Three lower bounds compared for a cosine potential between two walls

(a) A particle on 0 < θ < π, with ψ = 0 at both ends, has H = −d²/dθ² + V with V = (1/2) cos θ + cos 2θ − (1/4) cos 3θ (ħ²/2m = 1). E₀ is its lowest energy. Bound E₀ by a solvable potential, by a factorization and by Temple's inequality.
(b) As in (a), with V = (1/2) cos θ + cos 2θ − cos 3θ.

Bounds are rounded outwards (lower ones down, upper ones up), and energy variances are rounded up. Gaps, percentages and ratios of misses come from the rounded numbers as printed.

(a) Writing ψ = f(θ) sin θ turns H into −∇² + V on f, where ∇²f = f″ + 2f′ cot θ, with weight sin²θ, and V gains the constant 1. With c = cos θ ∈ [−1, 1] and the constant 1 included, V = −c³ + 2c² + 5c/4.

Without V, level n is n(n + 2). Since
  V + 1/5 = −c³ + 2c² + 5c/4 + 1/5 = (c + 1/4)²(355/144 − c) + (5/144)(c + 23/20)² ≥ 0
min–max gives E₀ ≥ −1/5.

For real W(θ), integrating ‖f′ + Wf‖² by parts gives H = A†A + U, with A = d/dθ + W and U = V + div W − W², where div W = W′ + 2W cot θ. As A†A ≥ 0, E₀ ≥ inf U, and a number lies under U if the difference can be written with no negative term. With W = (bc + a) sin θ, U = b²c⁴ + (2ab − 1)c³ + (a² − b² + 4b + 2)c² + (−2ab + 3a + 5/4)c − a² − b, and inf U is largest near a = −0.232 and b = −0.418. For W = (−2c/5 − 1/4) sin θ,
  div W = −8c²/5 − 3c/4 + 2/5 and W² = −4c⁴/25 − c³/5 + 39c²/400 + c/5 + 1/16
  U = 4c⁴/25 − 4c³/5 + 121c²/400 + 3c/10 + 27/80
  U − 7/25 = (c + 1/4)²[(1 − c)(18/25 − 4c/25) + 1/80] + (3/256 − 9c/800) ≥ 0
so E₀ ≥ 7/25 = 0.28.

Let E₁ be the next level. Without V, level n is n(n + 2). Since
  V + 1/4 = −c³ + 2c² + 5c/4 + 1/4 = (c + 1/4)²(5/2 − c) + (c/16 + 3/32) ≥ 0
min–max gives E₁ ≥ 3 − 1/4 = 11/4. If E₁ ≥ ρ, then (H − E₀)(H − ρ) ≥ 0, so a state of mean energy η < ρ and variance σ² gives Temple's bounds η − σ²/(ρ − η) ≤ E₀ ≤ η.

For f = 1 − c/6 − c²/6, Hf = c⁵/6 − c⁴/6 − 37c³/24 + 11c²/24 + 3c/4 + 1/3. Averaging over the normalized measure, ⟨cⁿ⁺²⟩/⟨cⁿ⟩ = (n + 1)/(n + 4) and odd moments vanish, so ⟨c²⟩ = 1/4, ⟨c⁴⟩ = 1/8, ⟨c⁶⟩ = 5/64, ⟨c⁸⟩ = 7/128 and ⟨c¹⁰⟩ = 21/512. Then
  ‖f‖² = ⟨c⁴/36 + c³/18 − 11c²/36 − c/3 + 1⟩ = 1/288 − 11/144 + 1 = 89/96
  (f, Hf) = ⟨−c⁷/36 + 65c⁵/144 + c⁴/72 − 251c³/144 + 5c²/18 + 25c/36 + 1/3⟩ = 1/576 + 5/72 + 1/3 = 233/576
  ‖Hf‖² = ⟨c¹⁰/36 − c⁹/18 − 35c⁸/72 + 2c⁷/3 + 475c⁶/192 − 149c⁵/96 − 425c⁴/192 − 49c³/144 + 125c²/144 + c/2 + 1/9⟩ = 7/6144 − 245/9216 + 2375/12288 − 425/1536 + 125/576 + 1/9 = 8083/36864
so η = (233/576)/(89/96) = 233/534 and σ² = (8083/36864)/(89/96) − (233/534)² < 0.0462. Thus E₀ ≥ 233/534 − 0.0462/(11/4 − 233/534) > 0.4163.

So 0.4163 ≤ E₀ ≤ 0.4364, a gap of 1.3% of the zero-point energy (1.60). Numerically (uncertified) E₀ ≈ 0.43201. On the same scale the lower bounds −0.2000, 0.2800 and 0.4163 miss it by 40%, 9.5% and 0.98%, and the upper by 0.27%. Here Temple's inequality comes 0.15201/0.01571 ≈ 9.7 times closer than the factorization.

(b) With c = cos θ ∈ [−1, 1] and the constant 1 included, V = −4c³ + 2c² + 7c/2.

Without V, level n is n(n + 2). Since
  V + 5/6 = −4c³ + 2c² + 7c/2 + 5/6 = (c + 2/5)²(1453/280 − 4c) + (3/280)(c − 8/15)² ≥ 0
min–max gives E₀ ≥ −5/6.

With W = (bc² + a) sin θ, U = b²c⁶ + (2ab − b²)c⁴ + (5b − 4)c³ + (a² − 2ab + 2)c² + (3a − 2b + 7/2)c − a², and inf U is largest near a = −0.262 and b = 1.12. For W = (c² − 1/4) sin θ,
  div W = 5c³ − 11c/4 and W² = −c⁶ + 3c⁴/2 − 9c²/16 + 1/16
  U = c⁶ − 3c⁴/2 + c³ + 41c²/16 + 3c/4 − 1/16
  U + 1/8 = c⁶ − 3c⁴/2 + c³ + 41c²/16 + 3c/4 + 1/16 = (c + 1/6)²[(c + 5/6)²[(c − 1)² + 2/9] + (5c/6 + 1153/918)] + (1/306)(c + 10/9)² ≥ 0
so E₀ ≥ −1/8 = −0.125.

Without V, level n is n(n + 2). Since
  V + 7/8 = −4c³ + 2c² + 7c/2 + 7/8 = (c + 2/5)²(26/5 − 4c) + (43/1000 − c/50) ≥ 0
min–max gives E₁ ≥ 3 − 7/8 = 17/8.

For f = 1 − c/2, Hf = 2c⁴ − 5c³ + c²/4 + 2c. Averaging over the normalized measure, ⟨cⁿ⁺²⟩/⟨cⁿ⟩ = (n + 1)/(n + 4) and odd moments vanish, so ⟨c²⟩ = 1/4, ⟨c⁴⟩ = 1/8, ⟨c⁶⟩ = 5/64 and ⟨c⁸⟩ = 7/128. Then
  ‖f‖² = ⟨c²/4 − c + 1⟩ = 1/16 + 1 = 17/16
  (f, Hf) = ⟨−c⁵ + 9c⁴/2 − 41c³/8 − 3c²/4 + 2c⟩ = 9/16 − 3/16 = 3/8
  ‖Hf‖² = ⟨4c⁸ − 20c⁷ + 26c⁶ + 11c⁵/2 − 319c⁴/16 + c³ + 4c²⟩ = 7/32 + 65/32 − 319/128 + 1 = 97/128
so η = (3/8)/(17/16) = 6/17 and σ² = (97/128)/(17/16) − (6/17)² = 1361/2312. Thus E₀ ≥ 6/17 − (1361/2312)/(17/8 − 6/17) = 5/241 > 0.020.

So 0.020 ≤ E₀ ≤ 0.353, a gap of 16% of the zero-point energy (2.12). Numerically (uncertified) E₀ ≈ 0.3003. On the same scale the lower bounds −0.834, −0.125 and 0.020 miss it by 54%, 20% and 13%, and the upper by 2.5%. Here Temple's inequality comes 0.4253/0.2803 ≈ 1.5 times closer than the factorization.